The spinless Salpeter equation for a particle of mass 1 in the exponential well

In the continuum in three dimensions (ħ = c = 1), H = √(p² + 1) + V(r), with V = −e^(−0.4r). Bound the lowest level E for ℓ = 0 and 1. Gaps are relative to the binding energy below 1.

Bounds are rounded outwards (lower ones down, upper ones up). Gaps and other percentages come from the printed numbers.

Two local substitutes for the root give lower bounds. One is Herbst's inequality, which in the sector ℓ is |p| ≥ C/r with C = 2Γ(ℓ/2 + 1)²/Γ(ℓ/2 + ½)². It's applied after √(p² + 1) ≥ s|p| + √(1 − s²) for any s in [0, 1]. The other uses that the square root is operator monotone: for any φ(r), 1 + p² ≥ M = 1 + φ′ + (2ℓ + 2)φ/r − φ², so H ≥ V + √M if M ≥ 0. From above, the root lies below each tangent (1 + p² + μ²)/(2μ), which gives a Schrödinger operator, and Ritz's method can take it exactly in momentum space. All bounds are proved in interval arithmetic. Brackets show the gap to the best bound on the other side.

For ℓ = 0, where the binding energy is about 0.279 (uncertified):
- With C = 2/π and s = 0.5, V + 0.5C/r ≥ −0.3548, with its minimum at r ≈ 1.1, and the mass adds about 0.8660, so E ≥ 0.511 (75%).
- φ = 0.7r/√(1 + r²) gives M = 1 + 2.1/√(1 + r²) − 0.49r²/(1 + r²) − 0.7r²/(1 + r²)^(3/2) and E ≥ 0.689 (11%), tightest at r ≈ 2.0.
- φ = 0.48r/√(1 + r²) + 0.156r e^(−0.2r) gives M = 1 + 0.468e^(−0.2r) − 0.0312r e^(−0.2r) + 1.44/√(1 + r²) − 0.024336r²e^(−0.4r) − 0.14976r²e^(−0.2r)/√(1 + r²) − 0.2304r²/(1 + r²) − 0.48r²/(1 + r²)^(3/2) and E ≥ 0.705 (5.7%), tightest at r ≈ 0 and 2.4.
- The best φ solves a Klein–Gordon problem: a validated node count shows 1 + p² ≥ max(0.7192 − V, 0)², so E ≥ 0.7192 (0.63%).
- The nonrelativistic tangent μ = 1 adds 1 to the level of p²/2 + V, at most −0.25473, so E ≤ 0.7453 (9.4%).
- The tangent μ = 1.18 adds about 1.01373 to the level of p²/2.36 + V, at most −0.28183, so E ≤ 0.7319 (4.6%).
- The radial function e^(−0.67r) has ⟨V⟩ = −300763/658503 ≈ −0.45674 and ⟨p²⟩ = 0.4489, so Jensen's inequality would put its kinetic term below 1.20371. Its momentum density, ∝ p²/(p² + 0.4489)⁴, gives about 1.18258, so E ≤ 0.7259 (2.4%).
- Polynomials of 4, 6 and 8 terms times e^(−1.2r) give E ≤ 0.721007, 0.720960 and 0.720960 (0.8 s).
So 0.7192 ≤ E ≤ 0.720960, a gap of 0.63%. The last Ritz step gained under 0.1% of that.

For ℓ = 1, where the binding energy is about 0.0812 (uncertified):
- With C = π/2 and s = 0.56, V + 0.56C/r ≥ −0.01638, with its minimum at r ≈ 2.4, and the mass adds about 0.82849, so E ≥ 0.812 (132%).
- φ = 8/(10 + r) gives M = 1 + 32/(r(10 + r)) − 72/(10 + r)² and E ≥ 0.8792 (49%), tightest at r ≈ 2.8.
- φ = 10.4/(10 + r) − 0.96e^(−0.5r) gives M = 1 + 41.6/(r(10 + r)) − 3.84e^(−0.5r)/r + 0.48e^(−0.5r) − 118.56/(10 + r)² + 19.968e^(−0.5r)/(10 + r) − 0.9216e^(−r) and E ≥ 0.9157 (3.9%), tightest at r ≈ 4.1.
- The best φ gives E ≥ 0.91823 (0.80%).
- The nonrelativistic tangent μ = 1 adds 1 to the level of p²/2 + V, at most −0.062950, so E ≤ 0.93705 (23%).
- The tangent μ = 1.16 adds about 1.011034 to the level of p²/2.32 + V, at most −0.084727, so E ≤ 0.92631 (10%).
- The radial function r e^(−0.63r) has ⟨V⟩ ≈ −0.251949 and ⟨p²⟩ = 0.3969, so Jensen's inequality would put its kinetic term below 1.181906. Its momentum density, ∝ p⁴/(p² + 0.3969)⁶, gives about 1.171466, so E ≤ 0.91952 (1.6%).
- Polynomials of 4, 6 and 8 terms times r e^(−0.6r) give E ≤ 0.9190624, 0.9188849 and 0.9188762 (0.9 s).
So 0.91823 ≤ E ≤ 0.9188762, a gap of 0.80%. The last Ritz step gained 1.3% of that.

The step from ℓ = 0 to ℓ = 1 is therefore between 0.1972 and 0.1997.